Rotating before bounding: the Majorana–Hubbard model on a graph of six sites and six bonds

The γᵢ are Hermitian, with γᵢγⱼ + γⱼγᵢ = 2δᵢⱼ, and act on 8 states, of both fermion parities. A string is a Hermitian product such as iγ₁γ₂, and squares to 1. Enclose the lowest eigenvalue E₀ of
  (a) H = −iγ₁γ₂ − iγ₂γ₃ − iγ₂γ₄ − iγ₃γ₅ − iγ₄γ₅ − iγ₅γ₆ + γ₂γ₃γ₄γ₅
  (b) H = −2iγ₁γ₂ − 2iγ₂γ₃ − 2iγ₂γ₄ − 2iγ₃γ₅ − 2iγ₄γ₅ − 2iγ₅γ₆ + γ₂γ₃γ₄γ₅

Bounds, including intermediate ones, are rounded outwards (lower ones down, upper ones up). Percentages come from the rounded numbers as printed.

(a) A sum Σ aP of mutually anticommuting strings squares to Σ a², so it is at least −√(Σ a²). Splitting the terms into such groups,
  −iγ₁γ₂ − iγ₂γ₃ − iγ₂γ₄ ≥ −√(1 + 1 + 1) = −√3
  −iγ₃γ₅ − iγ₄γ₅ − iγ₅γ₆ ≥ −√(1 + 1 + 1) = −√3
  γ₂γ₃γ₄γ₅ ≥ −1
and E₀ ≥ −1 − 2√3 ≥ −4.4642.

A unitary U = exp(iθG/2) keeps the spectrum but changes this bound, so G and θ can be chosen to improve it. A string P that anticommutes with G becomes U†PU = cP + i·sPG, where c = cos θ and s = sin θ. G = iγ₂γ₅ with c = 0.6, s = −0.8 sends
  −iγ₁γ₂ → −(3i/5)γ₁γ₂ − (4i/5)γ₁γ₅, −iγ₂γ₃ → −(3i/5)γ₂γ₃ + (4i/5)γ₃γ₅, −iγ₂γ₄ → −(3i/5)γ₂γ₄ + (4i/5)γ₄γ₅, −iγ₃γ₅ → −(3i/5)γ₃γ₅ − (4i/5)γ₂γ₃, −iγ₄γ₅ → −(3i/5)γ₄γ₅ − (4i/5)γ₂γ₄, −iγ₅γ₆ → −(3i/5)γ₅γ₆ + (4i/5)γ₂γ₆
and gives H′ = −(3i/5)γ₁γ₂ − (4i/5)γ₁γ₅ − (7i/5)γ₂γ₃ + (i/5)γ₃γ₅ − (7i/5)γ₂γ₄ + (i/5)γ₄γ₅ − (3i/5)γ₅γ₆ + (4i/5)γ₂γ₆ + γ₂γ₃γ₄γ₅.

Grouping again,
  −(3i/5)γ₁γ₂ − (7i/5)γ₂γ₃ − (7i/5)γ₂γ₄ + (4i/5)γ₂γ₆ ≥ −2.219
  −(4i/5)γ₁γ₅ + γ₂γ₃γ₄γ₅ − (3i/5)γ₅γ₆ ≥ −1.415
  (i/5)γ₃γ₅ + (i/5)γ₄γ₅ ≥ −0.283
so E₀ ≥ −3.917.

For an upper bound, use the original H and start from the uniform mixture with iγ₁γ₂ = iγ₄γ₅ = 1. Apply U in turn for
  G = iγ₁γ₃, c₁ = 3/5, s₁ = −4/5
  G = iγ₄γ₆, c₂ = 15/17, s₂ = −8/17
  G = iγ₁γ₄, c₃ = 24/25, s₃ = −7/25
Only products of the fixed strings have nonzero means in the starting state, so ⟨iγ₁γ₂⟩ = c₁c₃ = 72/125, ⟨iγ₂γ₃⟩ = −s₁ = 4/5, ⟨iγ₂γ₄⟩ = −c₁s₃ = 21/125, ⟨iγ₃γ₅⟩ = 0, ⟨iγ₄γ₅⟩ = c₂c₃ = 72/85, ⟨iγ₅γ₆⟩ = −s₂ = 8/17, ⟨γ₂γ₃γ₄γ₅⟩ = s₁c₂c₃ = −288/425. This gives ⟨H⟩ = −72/125 − 4/5 − 21/125 − 72/85 − 8/17 − 288/425 = −7521/2125 ≤ −3.5392.

Hence −3.917 ≤ E₀ ≤ −3.5392, a gap of 11% of the trial energy's depth below the spectrum's mean (at 0). Numerically (uncertified) E₀ ≈ −3.6056, so the lower bound has 82% of the slack.

(b) Grouping the terms,
  −2iγ₁γ₂ − 2iγ₂γ₃ − 2iγ₂γ₄ ≥ −√(4 + 4 + 4) = −2√3
  −2iγ₃γ₅ − 2iγ₄γ₅ − 2iγ₅γ₆ ≥ −√(4 + 4 + 4) = −2√3
  γ₂γ₃γ₄γ₅ ≥ −1
and E₀ ≥ −1 − 4√3 ≥ −7.9283.

G = iγ₂γ₅ with c = 0.6, s = −0.8 sends
  −2iγ₁γ₂ → −(6i/5)γ₁γ₂ − (8i/5)γ₁γ₅, −2iγ₂γ₃ → −(6i/5)γ₂γ₃ + (8i/5)γ₃γ₅, −2iγ₂γ₄ → −(6i/5)γ₂γ₄ + (8i/5)γ₄γ₅, −2iγ₃γ₅ → −(6i/5)γ₃γ₅ − (8i/5)γ₂γ₃, −2iγ₄γ₅ → −(6i/5)γ₄γ₅ − (8i/5)γ₂γ₄, −2iγ₅γ₆ → −(6i/5)γ₅γ₆ + (8i/5)γ₂γ₆
and gives H′ = −(6i/5)γ₁γ₂ − (8i/5)γ₁γ₅ − (14i/5)γ₂γ₃ + (2i/5)γ₃γ₅ − (14i/5)γ₂γ₄ + (2i/5)γ₄γ₅ − (6i/5)γ₅γ₆ + (8i/5)γ₂γ₆ + γ₂γ₃γ₄γ₅.
G = γ₂γ₃γ₄γ₆ with c = 0.6, s = 0.8 sends
  −(6i/5)γ₁γ₂ → −(18i/25)γ₁γ₂ + 0.96γ₁γ₃γ₄γ₆, (2i/5)γ₃γ₅ → (6i/25)γ₃γ₅ − 0.32γ₂γ₄γ₅γ₆, (2i/5)γ₄γ₅ → (6i/25)γ₄γ₅ + 0.32γ₂γ₃γ₅γ₆, −(6i/5)γ₅γ₆ → −(18i/25)γ₅γ₆ + 0.96γ₂γ₃γ₄γ₅, γ₂γ₃γ₄γ₅ → 0.6γ₂γ₃γ₄γ₅ + (4i/5)γ₅γ₆
and gives H″ = −(18i/25)γ₁γ₂ + 0.96γ₁γ₃γ₄γ₆ − (8i/5)γ₁γ₅ − (14i/5)γ₂γ₃ + (6i/25)γ₃γ₅ − 0.32γ₂γ₄γ₅γ₆ − (14i/5)γ₂γ₄ + (6i/25)γ₄γ₅ + 0.32γ₂γ₃γ₅γ₆ + (2i/25)γ₅γ₆ + 1.56γ₂γ₃γ₄γ₅ + (8i/5)γ₂γ₆.

Grouping again,
  −(18i/25)γ₁γ₂ − (14i/5)γ₂γ₃ − (14i/5)γ₂γ₄ + (8i/5)γ₂γ₆ + 0.96γ₁γ₃γ₄γ₆ ≥ −4.437
  −(8i/5)γ₁γ₅ + 1.56γ₂γ₃γ₄γ₅ + 0.32γ₂γ₃γ₅γ₆ − 0.32γ₂γ₄γ₅γ₆ ≥ −2.28
  (6i/25)γ₃γ₅ + (6i/25)γ₄γ₅ + (2i/25)γ₅γ₆ ≥ −0.349
so E₀ ≥ −7.066.

For an upper bound, use the original H and start from the uniform mixture with iγ₁γ₂ = iγ₄γ₅ = 1. Apply U in turn for
  G = iγ₁γ₃, c₁ = 3/5, s₁ = −4/5
  G = iγ₄γ₆, c₂ = 4/5, s₂ = −3/5
  G = iγ₁γ₄, c₃ = 24/25, s₃ = −7/25
Then ⟨iγ₁γ₂⟩ = c₁c₃ = 72/125, ⟨iγ₂γ₃⟩ = −s₁ = 4/5, ⟨iγ₂γ₄⟩ = −c₁s₃ = 21/125, ⟨iγ₃γ₅⟩ = 0, ⟨iγ₄γ₅⟩ = c₂c₃ = 96/125, ⟨iγ₅γ₆⟩ = −s₂ = 3/5, ⟨γ₂γ₃γ₄γ₅⟩ = s₁c₂c₃ = −384/625. This gives ⟨H⟩ = −2·(72/125) − 2·(4/5) − 2·(21/125) − 2·(96/125) − 2·(3/5) − 384/625 = −6.4384.

Hence −7.066 ≤ E₀ ≤ −6.4384, a gap of 9.7% of the trial energy's depth below the spectrum's mean (at 0). Numerically E₀ ≈ −6.6780, so the lower bound has 62% of the slack.